Thermal correlation of the spin-½ Ising antiferromagnet in a tilted field on the chain of linked triangles at T = 6

The infinite chain of linked triangles has sites A, B and C in each cell (x). With a bare letter meaning cell 0, the bonds of type 1 are the translates of A–B, A–C and B–C; those of type 2 are the translates of A–C(−1). Each site has Pauli matrices X, Y, Z, and H is the sum of ZᵢZⱼ over bonds of type 1, 2 ZᵢZⱼ over bonds of type 2 and −2 Xᵢ − 2 Zᵢ over sites. Bound ⟨Z₁Z₂⟩, where spin 1 is on A and spin 2 is on C(−1), in any equilibrium state at temperature T = 6 that has all of H's symmetries.

Bounds are rounded outwards (lower ones down, upper ones up), unless marked "about". Gaps come from the printed numbers.

In equilibrium no local operator a can lower the free energy, which gives the energy–entropy balance ⟨a†[H,a]⟩/T ≥ ⟨a†a⟩ ln(⟨a†a⟩/⟨aa†⟩). The right side is convex, and so at least its tangent (1 + t)⟨a†a⟩ − c⟨aa†⟩ whenever c ≥ eᵗ.

Number the nearby sites 3 = B, 4 = C, 5 = A(−1), 6 = B(−1). Then [H, X₁] = 2iY₁Z₃ + 2iY₁Z₄ + 4iY₁Z₂ − 4iY₁ and [H, Z₁] = 4iY₁, and so on. Symmetry, with complex conjugation, reduces the averages needed below to m₁ = ⟨Z₁Z₂⟩, m₂ = ⟨Z₁⟩, m₃ = ⟨X₁⟩, m₄ = ⟨Z₁Z₄⟩, m₅ = ⟨Z₁Z₃⟩, m₆ = ⟨Z₃⟩, m₇ = ⟨Z₁Z₂Z₄⟩, m₈ = ⟨Z₁Z₂Z₃⟩, m₉ = ⟨Z₂Z₄⟩, m₁₀ = ⟨Z₂Z₃⟩, m₁₁ = ⟨X₁Z₂⟩, m₁₂ = ⟨Y₁Y₂⟩, m₁₃ = ⟨X₁Z₂Z₄⟩ and m₁₄ = ⟨X₁Z₂Z₃⟩. Each inequality is scaled to whole numbers.

For a lower bound:
a = X₂ + iY₂ + Z₁X₂ + iZ₁Y₂ has ⟨a†a⟩ = 4 − 4m₁, ⟨aa†⟩ = 4 + 4m₁ + 8m₂ and ⟨a†[H,a]⟩ = 8m₂ + 16m₃ − 8m₄ − 8m₅ + 8m₆ − 8m₇ − 8m₈ + 8m₉ + 8m₁₀, and with t = 1, c = 11/4 gives 9 + 57m₁ + 70m₂ + 8m₃ − 4m₄ − 4m₅ + 4m₆ − 4m₇ − 4m₈ + 4m₉ + 4m₁₀ ≥ 0.
a = −iY₂ − Z₂ − Z₁X₂ has ⟨a†a⟩ = 3 − 2m₁ + 2m₃, ⟨aa†⟩ = 3 + 2m₁ − 2m₃ and ⟨a†[H,a]⟩ = 16 − 12m₁ + 16m₃ − 4m₄ − 4m₅ + 4m₉ + 4m₁₀ − 4m₁₁ − 4m₁₂ + 2m₁₃ + 2m₁₄, and with t = 3/2, c = 9/2 gives 26 + 36m₁ − 34m₃ − 2m₄ − 2m₅ + 2m₉ + 2m₁₀ − 2m₁₁ − 2m₁₂ + m₁₃ + m₁₄ ≥ 0.
a = X₂ − iY₂ − Z₁X₂ + iZ₁Y₂ has ⟨a†a⟩ = 4 − 4m₁, ⟨aa†⟩ = 4 + 4m₁ − 8m₂ and ⟨a†[H,a]⟩ = 32 − 32m₁ − 8m₂ + 16m₃ − 8m₄ − 8m₅ − 8m₆ + 8m₇ + 8m₈ + 8m₉ + 8m₁₀, and with t = 2, c = 15/2 gives 35 + 55m₁ − 92m₂ + 4m₃ − 2m₄ − 2m₅ − 2m₆ + 2m₇ + 2m₈ + 2m₉ + 2m₁₀ ≥ 0.
The positive operator (1 − Z₃)(1 − Z₁) gives 1 − m₂ + m₅ − m₆ ≥ 0.
The positive operator (1 − Z₁)(1 − Z₂Z₄) gives 1 − m₂ + m₇ − m₉ ≥ 0.
Added with weights 10, 3, 7, 25, 25, these make 463 + 1063m₁ + 6m₂ + 6m₃ − 60m₄ − 35m₅ + m₆ − m₇ − 26m₈ + 35m₉ + 60m₁₀ − 6m₁₁ − 6m₁₂ + 3m₁₃ + 3m₁₄ ≥ 0. As no m exceeds 1 in size, m₁ ≥ −711/1063, about −0.669.

For an upper bound:
a = X₂ + iY₂ − Z₁X₂ − iZ₁Y₂ has ⟨a†a⟩ = 4 + 4m₁ − 8m₂, ⟨aa†⟩ = 4 − 4m₁ and ⟨a†[H,a]⟩ = −32 − 32m₁ + 72m₂ + 16m₃ − 8m₄ − 8m₅ + 8m₆ + 8m₇ + 8m₈ − 8m₉ − 8m₁₀ − 16m₁₁, and with t = 1/8, c = 17/15 gives −159 − 431m₁ + 630m₂ + 80m₃ − 40m₄ − 40m₅ + 40m₆ + 40m₇ + 40m₈ − 40m₉ − 40m₁₀ − 80m₁₁ ≥ 0.
a = −iY₂ − Z₂ + Z₁X₂ has ⟨a†a⟩ = 3 + 2m₁ + 2m₃, ⟨aa†⟩ = 3 − 2m₁ − 2m₃ and ⟨a†[H,a]⟩ = −4m₁ + 16m₂ + 8m₃ − 4m₄ − 4m₅ − 4m₉ − 4m₁₀ + 4m₁₁ + 4m₁₂ − 2m₁₃ − 2m₁₄, and with t = 1, c = 11/4 gives 27 − 122m₁ + 32m₂ − 98m₃ − 8m₄ − 8m₅ − 8m₉ − 8m₁₀ + 8m₁₁ + 8m₁₂ − 4m₁₃ − 4m₁₄ ≥ 0.
a = X₂ − iY₂ + Z₁X₂ − iZ₁Y₂ has ⟨a†a⟩ = 4 + 4m₁ + 8m₂, ⟨aa†⟩ = 4 − 4m₁ and ⟨a†[H,a]⟩ = −8m₂ + 16m₃ − 8m₄ − 8m₅ − 8m₆ − 8m₇ − 8m₈ − 8m₉ − 8m₁₀ + 16m₁₁, and with t = 1, c = 11/4 gives 9 − 57m₁ − 52m₂ + 8m₃ − 4m₄ − 4m₅ − 4m₆ − 4m₇ − 4m₈ − 4m₉ − 4m₁₀ + 8m₁₁ ≥ 0.
The positive operator (1 + Z₂Z₃)(1 + Z₁Z₃) gives 1 + m₁ + m₅ + m₁₀ ≥ 0.
The positive operator (1 − Z₄)(1 − Z₁) gives 1 − 2m₂ + m₄ ≥ 0.
Added with weights 2, 3, 19, 177, 177, these make 288 − 2134m₁ + 14m₂ + 18m₃ − 3m₄ − 3m₅ + 4m₆ + 4m₇ + 4m₈ − 180m₉ − 3m₁₀ + 16m₁₁ + 24m₁₂ − 12m₁₃ − 12m₁₄ ≥ 0. As no m exceeds 1 in size, m₁ ≤ 585/2134, about 0.274.

Imposing this for every a on k connected sites, at 12 equally spaced t up to ±1.375, with stationarity and positive density matrices on k + 1 sites, is a semidefinite program. Gaps are relative to the size of a 14-site cluster's uncertified −0.25.
k | shapes of k sites | unknown averages | m₁ ≥ | m₁ ≤ | gap | time
1 | 2 | 17 | −0.986 | 0.761 | 699% | 0.3 s
2 | 3 | 65 | −0.376 | −0.118 | 103% | 0.4 s
3 | 3 | 323 | −0.292 | −0.207 | 34% | 8 s

At k = 3, the range is [−1.000, 0.891] without the balance inequalities, [−0.440, −0.196] with only the negative t, [−0.294, −0.164] with only the positive t, and [−0.297, −0.204] with four t up to ±1.125. Leaving out stationarity gives [−0.322, −0.174]. At other temperatures, with the t spaced to suit, it is [−0.081, −0.073] at T = 24, [−0.157, −0.130] at T = 12, [−0.462, −0.279] at T = 3 and [−0.537, −0.305] at T = 3/2.